A ferromagnet with one antiferromagnetic bond on a graph of eight sites and twelve bonds

For spins ½, Dᵢⱼ = 1/4 − Sᵢ·Sⱼ projects a pair on its singlet. Up to which K is the polarized state, of energy 0, a ground state?
  (a) H = D₁₂ + D₁₃ + D₂₄ + D₂₅ + D₃₆ + D₃₇ + D₃₈ + D₄₆ + D₄₇ + D₅₈ + D₇₈ − K·D₃₅
  (b) H = 4D₁₂ + 2D₁₃ + D₂₄ + 2D₂₅ + 4D₃₅ + 2D₃₆ + 4D₃₇ + 4D₄₆ + 2D₄₇ + 4D₅₈ + 4D₇₈ − K·D₃₈
  (c) H = D₁₂ + 3D₁₃ + D₂₄ + D₂₅ + 3D₃₅ + 3D₃₆ + 3D₃₇ + D₄₆ + D₄₇ + 3D₅₈ + 3D₇₈ − K·D₃₈
  (d) H = D₁₂ + D₁₃ + D₂₄ + D₂₅ + D₃₅ + D₃₆ + D₃₇ + D₃₈ + D₄₇ + D₅₈ + D₇₈ − K·D₄₆

Bounds are rounded outwards (lower ones down, upper ones up).

(a) By the octopus inequality of Caputo, Liggett and Richthammer, a star of positive couplings obeys Σᵢ JᵢDₖᵢ ≥ Σ JᵢJⱼDᵢⱼ/ΣJ, summed over the pairs of its ends, just as a star of conductances equals a mesh. Remove sites 1, 6, 2, 4, 7 and 8 in turn:
  D₁₂ + D₁₃ ≥ (1/2)D₂₃
  D₃₆ + D₄₆ ≥ (1/2)D₃₄
  (1/2)D₂₃ + D₂₄ + D₂₅ ≥ (1/5)D₃₄ + (1/5)D₃₅ + (2/5)D₄₅, making (7/10)D₃₄
  (7/10)D₃₄ + (2/5)D₄₅ + D₄₇ ≥ (2/15)D₃₅ + (1/3)D₃₇ + (4/21)D₅₇, making (1/3)D₃₅ and (4/3)D₃₇
  (4/3)D₃₇ + (4/21)D₅₇ + D₇₈ ≥ (16/159)D₃₅ + (28/53)D₃₈ + (4/53)D₅₈, making (23/53)D₃₅, (81/53)D₃₈ and (57/53)D₅₈
  (81/53)D₃₈ + (57/53)D₅₈ ≥ (1539/2438)D₃₅, making (49/46)D₃₅
So H ≥ (49/46 − K)D₃₅, whatever the number of flipped spins.

One flipped spin with amplitudes cᵢ has 2⟨ψ|Dᵢⱼ|ψ⟩ = (cᵢ − cⱼ)². Take the network's voltages, in reverse order: c₃ = 46, c₅ = 0,
  c₈ = (27c₃ + 19c₅)/46 = 27
  c₇ = (28c₃ + 21c₈ + 4c₅)/53 = 35
  c₄ = (10c₇ + 7c₃ + 4c₅)/21 = 32
  c₂ = (2c₄ + 2c₅ + c₃)/5 = 22
  c₆ = (c₃ + c₄)/2 = 39
  c₁ = (c₂ + c₃)/2 = 34
Then 2⟨ψ|H|ψ⟩ = 12² + 12² + 10² + 22² + 7² + 11² + 19² + 7² + 3² + 27² + 8² − 46²K = 2254 − 2116K. The threshold is exactly K = 49/46 ≈ 1.0652.

Subtracting the mean of c leaves this unchanged, and makes the squared norm 8255 − 235²/8 = 10815/8. At K = 2, then, the ground-state energy is at least 49/46 − 2 = −43/46 ≥ −0.9348 and at most (2254 − 4232)/(2·(10815/8)) ≤ −0.7315. Numerically (uncertified) it is −0.793.

(b) Remove sites 1, 6, 2, 4, 5 and 7 in turn:
  4D₁₂ + 2D₁₃ ≥ (4/3)D₂₃
  2D₃₆ + 4D₄₆ ≥ (4/3)D₃₄
  (4/3)D₂₃ + D₂₄ + 2D₂₅ ≥ (4/13)D₃₄ + (8/13)D₃₅ + (6/13)D₄₅, making (64/39)D₃₄ and (60/13)D₃₅
  (64/39)D₃₄ + (6/13)D₄₅ + 2D₄₇ ≥ (12/65)D₃₅ + (4/5)D₃₇ + (9/40)D₅₇, making (24/5)D₃₅ and (24/5)D₃₇
  (24/5)D₃₅ + (9/40)D₅₇ + 4D₅₈ ≥ (216/1805)D₃₇ + (768/361)D₃₈ + (36/361)D₇₈, making (1776/361)D₃₇ and (1480/361)D₇₈
  (1776/361)D₃₇ + (1480/361)D₇₈ ≥ (8880/3971)D₃₈, making (48/11)D₃₈
So H ≥ (48/11 − K)D₃₈.

The voltages are c₃ = 11, c₈ = 0,
  c₇ = (6c₃ + 5c₈)/11 = 6
  c₅ = (192c₃ + 160c₈ + 9c₇)/361 = 6
  c₄ = (39c₇ + 32c₃ + 9c₅)/80 = 8
  c₂ = (3c₄ + 6c₅ + 4c₃)/13 = 8
  c₆ = (c₃ + 2c₄)/3 = 9
  c₁ = (2c₂ + c₃)/3 = 9
Then 2⟨ψ|H|ψ⟩ = 4·1² + 2·2² + 2·2² + 4·5² + 2·2² + 4·5² + 4·1² + 2·2² + 4·6² + 4·6² − 11²K = 528 − 121K. The threshold is exactly K = 48/11 ≈ 4.3636.

The squared norm becomes 483 − 57²/8 = 615/8. At K = 5, then, the ground-state energy is at least 48/11 − 5 = −7/11 ≥ −0.6364 and at most (528 − 605)/(2·(615/8)) = −308/615 ≤ −0.5008. Numerically it is −0.523.

(c) Remove sites 1, 6, 2, 4, 5 and 7 in turn:
  D₁₂ + 3D₁₃ ≥ (3/4)D₂₃
  3D₃₆ + D₄₆ ≥ (3/4)D₃₄
  (3/4)D₂₃ + D₂₄ + D₂₅ ≥ (3/11)D₃₄ + (3/11)D₃₅ + (4/11)D₄₅, making (45/44)D₃₄ and (36/11)D₃₅
  (45/44)D₃₄ + (4/11)D₄₅ + D₄₇ ≥ (12/77)D₃₅ + (3/7)D₃₇ + (16/105)D₅₇, making (24/7)D₃₅ and (24/7)D₃₇
  (24/7)D₃₅ + (16/105)D₅₇ + 3D₅₈ ≥ (384/4837)D₃₇ + (1080/691)D₃₈ + (48/691)D₇₈, making (2424/691)D₃₇ and (2121/691)D₇₈
  (2424/691)D₃₇ + (2121/691)D₇₈ ≥ (5656/3455)D₃₈, making (16/5)D₃₈
So H ≥ (16/5 − K)D₃₈.

The voltages are c₃ = 15, c₈ = 0,
  c₇ = (8c₃ + 7c₈)/15 = 8
  c₅ = (360c₃ + 315c₈ + 16c₇)/691 = 8
  c₄ = (44c₇ + 45c₃ + 16c₅)/105 = 11
  c₂ = (4c₄ + 4c₅ + 3c₃)/11 = 11
  c₆ = (3c₃ + c₄)/4 = 14
  c₁ = (c₂ + 3c₃)/4 = 14
Then 2⟨ψ|H|ψ⟩ = 3² + 3·1² + 3² + 3·7² + 3·1² + 3·7² + 3² + 3² + 3·8² + 3·8² − 15²K = 720 − 225K. The threshold is exactly K = 16/5 = 3.2.

The squared norm becomes 987 − 81²/8 = 1335/8. At K = 4, then, the ground-state energy is at least 16/5 − 4 = −4/5 = −0.8 and at most (720 − 900)/(2·(1335/8)) = −48/89 ≤ −0.5393. Numerically it is −0.576.

(d) Remove sites 1, 2, 5, 7, 8 and 3 in turn:
  D₁₂ + D₁₃ ≥ (1/2)D₂₃
  (1/2)D₂₃ + D₂₄ + D₂₅ ≥ (1/5)D₃₄ + (1/5)D₃₅ + (2/5)D₄₅, making (6/5)D₃₅
  (6/5)D₃₅ + (2/5)D₄₅ + D₅₈ ≥ (12/65)D₃₄ + (6/13)D₃₈ + (2/13)D₄₈, making (5/13)D₃₄ and (19/13)D₃₈
  D₃₇ + D₄₇ + D₇₈ ≥ (1/3)D₃₄ + (1/3)D₃₈ + (1/3)D₄₈, making (28/39)D₃₄, (70/39)D₃₈ and (19/39)D₄₈
  (70/39)D₃₈ + (19/39)D₄₈ ≥ (1330/3471)D₃₄, making (98/89)D₃₄
  (98/89)D₃₄ + D₃₆ ≥ (98/187)D₄₆
So H ≥ (98/187 − K)D₄₆.

The voltages are c₄ = 187, c₆ = 0,
  c₃ = (89c₆ + 98c₄)/187 = 98
  c₈ = (70c₃ + 19c₄)/89 = 117
  c₇ = (c₃ + c₄ + c₈)/3 = 134
  c₅ = (6c₃ + 5c₈ + 2c₄)/13 = 119
  c₂ = (2c₄ + 2c₅ + c₃)/5 = 142
  c₁ = (c₂ + c₃)/2 = 120
Then 2⟨ψ|H|ψ⟩ = 22² + 22² + 45² + 23² + 21² + 98² + 36² + 19² + 53² + 2² + 17² − 187²K = 18326 − 34969K. The threshold is exactly K = 98/187 ≈ 0.5241.

The squared norm becomes 124943 − 917²/8 = 158655/8. At K = 1, then, the ground-state energy is at least 98/187 − 1 = −89/187 ≥ −0.4760 and at most (18326 − 34969)/(2·(158655/8)) ≤ −0.4196. Numerically it is −0.431.